Sums of squares for a spin-½ chain with XYY, YYX, ZZ and Z terms

Each site n ∈ ℤ has a spin ½, with Pauli matrices Xₙ, Yₙ, Zₙ, and

H = Σₙ [−XₙYₙ₊₁Yₙ₊₂ − YₙYₙ₊₁Xₙ₊₂ − 0.5 ZₙZₙ₊₁ − 1.5 Zₙ].

Bound the ground-state energy per site, e, by writing H as a constant plus squares.

Bounds are rounded outwards (lower ones down, upper ones up). Gaps come from the printed numbers.

Term by term, e ≥ −4. Anticommuting terms do better, with a term shared among its translates where that helps: (−(1/3)X₁Y₂Y₃ − (1/3)X₂Y₃Y₄ − (1/3)X₃Y₄Y₅ − 1.5Z₃)² = 31/12 and (−(1/3)Y₁Y₂X₃ − (1/3)Y₂Y₃X₄ − (1/3)Y₃Y₄X₅)² = 1/3, which leaves −0.5Z₁Z₂, so e ≥ −√(31/12) − 0.5 − √(1/3) ≥ −2.685.

A square A†A has a nonnegative mean, and a Pauli string's lies in [−1, 1]. Write ≃ for equality once summed over translates.
A = 4 − 3Z₂ − 2Y₁Y₂X₃ − 2Y₂Y₃X₄ has A†A = 33 − 24Z₂ − 16Y₁Y₂X₃ − 16Y₂Y₃X₄ ≃ 33 − 24Z₁ − 32Y₁Y₂X₃.
B = 4 − 3Z₃ − 2X₁Y₂Y₃ − 2X₃Y₄Y₅ has B†B = 33 − 24Z₃ − 16X₁Y₂Y₃ − 16X₃Y₄Y₅ ≃ 33 − 24Z₁ − 32X₁Y₂Y₃.
The summand of H is then ≃ 0.03125 A†A + 0.03125 B†B − 2.0625 − 0.5 Z₁Z₂, so e ≥ −2.0625 − 0.5 = −2.5625.

A better choice:
C = 1 − Z₁Z₂ − Z₂Z₃ + Z₁Z₃ has C†C = 4 − 4Z₁Z₂ − 4Z₂Z₃ + 4Z₁Z₃ ≃ 4 − 8Z₁Z₂ + 4Z₁Z₃.
D = 12 − 9Z₃ − Z₁Z₃ − 3X₁Y₂Y₃ − 4X₂Y₃Y₄ − 4X₃Y₄Y₅ has D†D = 267 + 18Z₁ − 216Z₃ − 24Z₁Z₃ − 72X₁Y₂Y₃ + 6Y₁Y₂X₃ − 96X₂Y₃Y₄ − 96X₃Y₄Y₅ ≃ 267 − 198Z₁ − 24Z₁Z₃ − 264X₁Y₂Y₃ + 6Y₁Y₂X₃.
E = 10 − 7Z₃ − Z₁Z₃ − 3Y₁Y₂X₃ − 3Y₂Y₃X₄ − 3Y₃Y₄X₅ has E†E = 177 + 14Z₁ − 140Z₃ − 20Z₁Z₃ + 6X₁Y₂Y₃ − 60Y₁Y₂X₃ − 60Y₂Y₃X₄ − 60Y₃Y₄X₅ ≃ 177 − 126Z₁ − 20Z₁Z₃ + 6X₁Y₂Y₃ − 180Y₁Y₂X₃.
The summand of H is then ≃ 0.052 C†C + 0.00392 D†D + 0.00569 E†E − 2.26177 − 0.0069 Z₁ − 0.084 Z₁Z₂ − 0.00012 Z₁Z₃ + 0.00074 X₁Y₂Y₃ + 0.00068 Y₁Y₂X₃, so e ≥ −2.35421, after subtracting the sizes of the leftover strings.

Matrix-product states of bond dimension χ give e ≤ −2.166 (χ = 2), −2.3194 (χ = 4) and −2.3199 (χ = 8 to 32). From its unrounded means, the best has ⟨C†C⟩ = 0.0094, ⟨D†D⟩ = 2.8 and ⟨E†E⟩ = 2.18. With their weights these contribute 0.0005 + 0.0110 + 0.0124 = 0.0239 to its excess of about 0.0343 over −2.35421, and the leftover strings the rest. The best product state found has −2.0000, which puts the correlation energy at about 0.3199. Gaps to −2.3199 below are fractions of that.

A semidefinite program finds the best squares built from all strings, of limited length, in a window of sites, with leftover terms of H bounded by their size:

most factors | most sites spanned | window | strings | e ≥ | gap | time
1 | 1 | 4 | 13 | −4 | 525% | 0.01 s
1 | 1 | 12 | 37 | −4 | 525% | 0.01 s
2 | 2 | 4 | 40 | −2.444 | 39% | 0.02 s
2 | 2 | 10 | 112 | −2.364 | 14% | 0.05 s
2 | 3 | 6 | 100 | −2.342 | 6.9% | 0.04 s
3 | 3 | 4 | 112 | −2.346 | 8.2% | 0.03 s
3 | 3 | 6 | 208 | −2.339 | 6.0% | 0.1 s
2 | 3 | 10 | 184 | −2.331 | 3.5% | 0.1 s
3 | 3 | 8 | 304 | −2.3226 | 0.84% | 0.5 s
3 | 3 | 12 | 496 | −2.3214 | 0.47% | 4 s
3 | 4 | 6 | 397 | −2.339 | 6.0% | 0.4 s
4 | 4 | 6 | 640 | −2.339 | 6.0% | 2 s

So −2.3214 ≤ e ≤ −2.3199. The lower bound comes from the row (3, 3, 12), by a separate certificate that is not printed. The row (2, 3, 10) falls from −2.331 to −2.345 when the squares may not use Yₙ anywhere, −2.339 without Xₙ, −2.335 without YₙXₙ₊₁, −2.335 without XₙYₙ₊₁, −2.333 without ZₙYₙ₊₁, −2.333 without YₙZₙ₊₁, −2.333 without XₙZₙ₊₁ and −2.333 without ZₙXₙ₊₁. Other strings, which it uses no more than these, were not tested.

uncertified mean | best row's optimum | trial state
XₙYₙ₊₁Yₙ₊₂ | 0.289 | 0.286
YₙYₙ₊₁Xₙ₊₂ | 0.289 | 0.286
ZₙZₙ₊₁ | 0.909 | 0.910
Zₙ | 0.859 | 0.862
ZₙZₙ₊₂ | 0.822 | 0.823